Stark shift of (Z)-1,3-pentadiene at 120 kV/cm

Treat (Z)-1,3-pentadiene (SMILES C=C/C=C\C), with the dihedral C–C–C–C near 180°, as a rigid rotor with principal axes a, b and c, ignoring nuclear spin and any torsion or inversion (whose tunnelling can average away a component of a real dipole). Its calculated dipole (B3LYP/def2-SVPD) is 0.56 D along the a axis and 0.16 D along the b axis. With no angular momentum about the field, a state is a function of the field's direction n = (x, y, z) in the frame (a, b, c). In GHz, with its rounded rotational constants, a coupling of 0.5034 per D·kV/cm and L = −i n×∇ on the unit sphere,

H = 15.9 L_x² + 2.61 L_y² + 2.27 L_z² − 33.8x − 9.7y.

Bound its lowest eigenvalue E, and how well 120 kV/cm orients the dipole. All claims are about this model, not about experiment.

Bounds, including derived ones and any figure marked "at least", are rounded outwards (lower ones down, upper ones up), and the field term's minimum is rounded down. Gaps and percentages come from the printed bounds.

The field term alone gives E ≥ −35.1644. To use the kinetic energy, take Barta's bound E ≥ min Hψ/ψ with ψ = exp(k·n). The linear part of this local energy is (4.88k_x − 33.8)x + (18.17k_y − 9.7)y, when k_z = 0, and the rest is −15.9(n×k)_x² − 2.61(n×k)_y² − 2.27(n×k)_z². Cancelling the linear part, with k ≈ (6.93, 0.534, 0), proves E ≥ −130, worse than before. The better choice k = (2.2, 0.33, 0) has

Hψ/ψ ≈ −23.064x − 3.704y − 0.247x² + 3.296xy − 10.987y² − 14.364z².

Add 14.37(x² + y² + z² − 1), which is zero, and complete the squares:

14.12(x + 0.1167y − 0.8166)² + 3.191(y − 0.1587)² + 0.00609z² − 23.867.

Done in exact fractions, this gives E ≥ −23.87.

From above, k = (2.6, 0.37, 0) has |⟨n⟩| = coth 2|k| − 1/(2|k|) = 0.8096653, with |k| = 2.626195, and energy (0.8096653/2.626195)(2.44·2.6² + 9.085·0.37² − 33.8·2.6 − 9.7·0.37). Hence E ≤ −22.731.

For a convergent ladder, keep the spherical harmonics up to J, and within the rest replace the field term by its minimum, about −35.1644. That lowers H and leaves only shell J + 1 coupled; higher shells lie above 2.27(J + 2)(J + 3) − 35.1644. At J = 0 the coupled levels solve E = −33.8²/[3(−30.28 − E)] − 9.7²/[3(−16.99 − E)], the rest of shell 1 lies at −16.65, and the bound is the least of all these.

J | lower | Ritz (upper) | gap/|E| | time
0 | −41 | 0 | 180% | 4 ms
1 | −33 | −17 | 70% | 4 ms
2 | −24.7 | −21.9 | 12% | 7 ms
3 | −22.85 | −22.69 | 0.70% | 5 ms
4 | −22.7734 | −22.7679 | 0.024% | 6 ms
5 | −22.77150 | −22.77138 | 0.00053% | 8 ms
6 | −22.771469 | −22.771466 | 1.3×10⁻⁵% | 10 ms

So the exponentials miss E by 4.8% from below and 0.18% from above, and the ladder passes them at J = 3 and J = 4. Second-order perturbation theory, −(33.8²/4.88 + 9.7²/18.17)/3 = −79.8, is too low by at least 56. Harmonic libration about the field, with quanta 12.64 and 15.96, gives half their sum less 35.1644, or −20.86, too high by at least 1.9. Taken alone, the dipole along a gives [−22.213, −22.212] and the dipole along b gives [−1.6394, −1.6393]; their sum is too low by at least 1.0.

E is concave in the field, and its slope against the relative field is −√(33.8² + 9.7²)⟨cos⟩, for the angle between dipole and field. At 118.8 and 121.2 kV/cm it is at least −22.49042 and −23.05288, against at most −22.77146 midway. So (−22.49042 + 22.77146)/0.01 ≤ √(33.8² + 9.7²)⟨cos⟩ ≤ (−22.77146 + 23.05288)/0.01, and for (Z)-1,3-pentadiene ⟨cos⟩ lies in [0.7992, 0.8003]. The last Ritz state has ⟨n⟩ = (0.799, 0.115, 0), uncertified, for a dipole along (0.961, 0.276, 0). The next eigenvalue of this H, 4.88 above E without a field, lies in [−1.88663, −1.88650] by the last row's matrices, which is 20.8848 to 20.8850 above it.

Gaps and ratios use the printed bounds unless stated. Intermediate decimals and uncertified values are each rounded from full precision, but the libration estimate uses the printed ones. The comparisons with E use the table's best bounds, which are tighter than the worked exponentials'.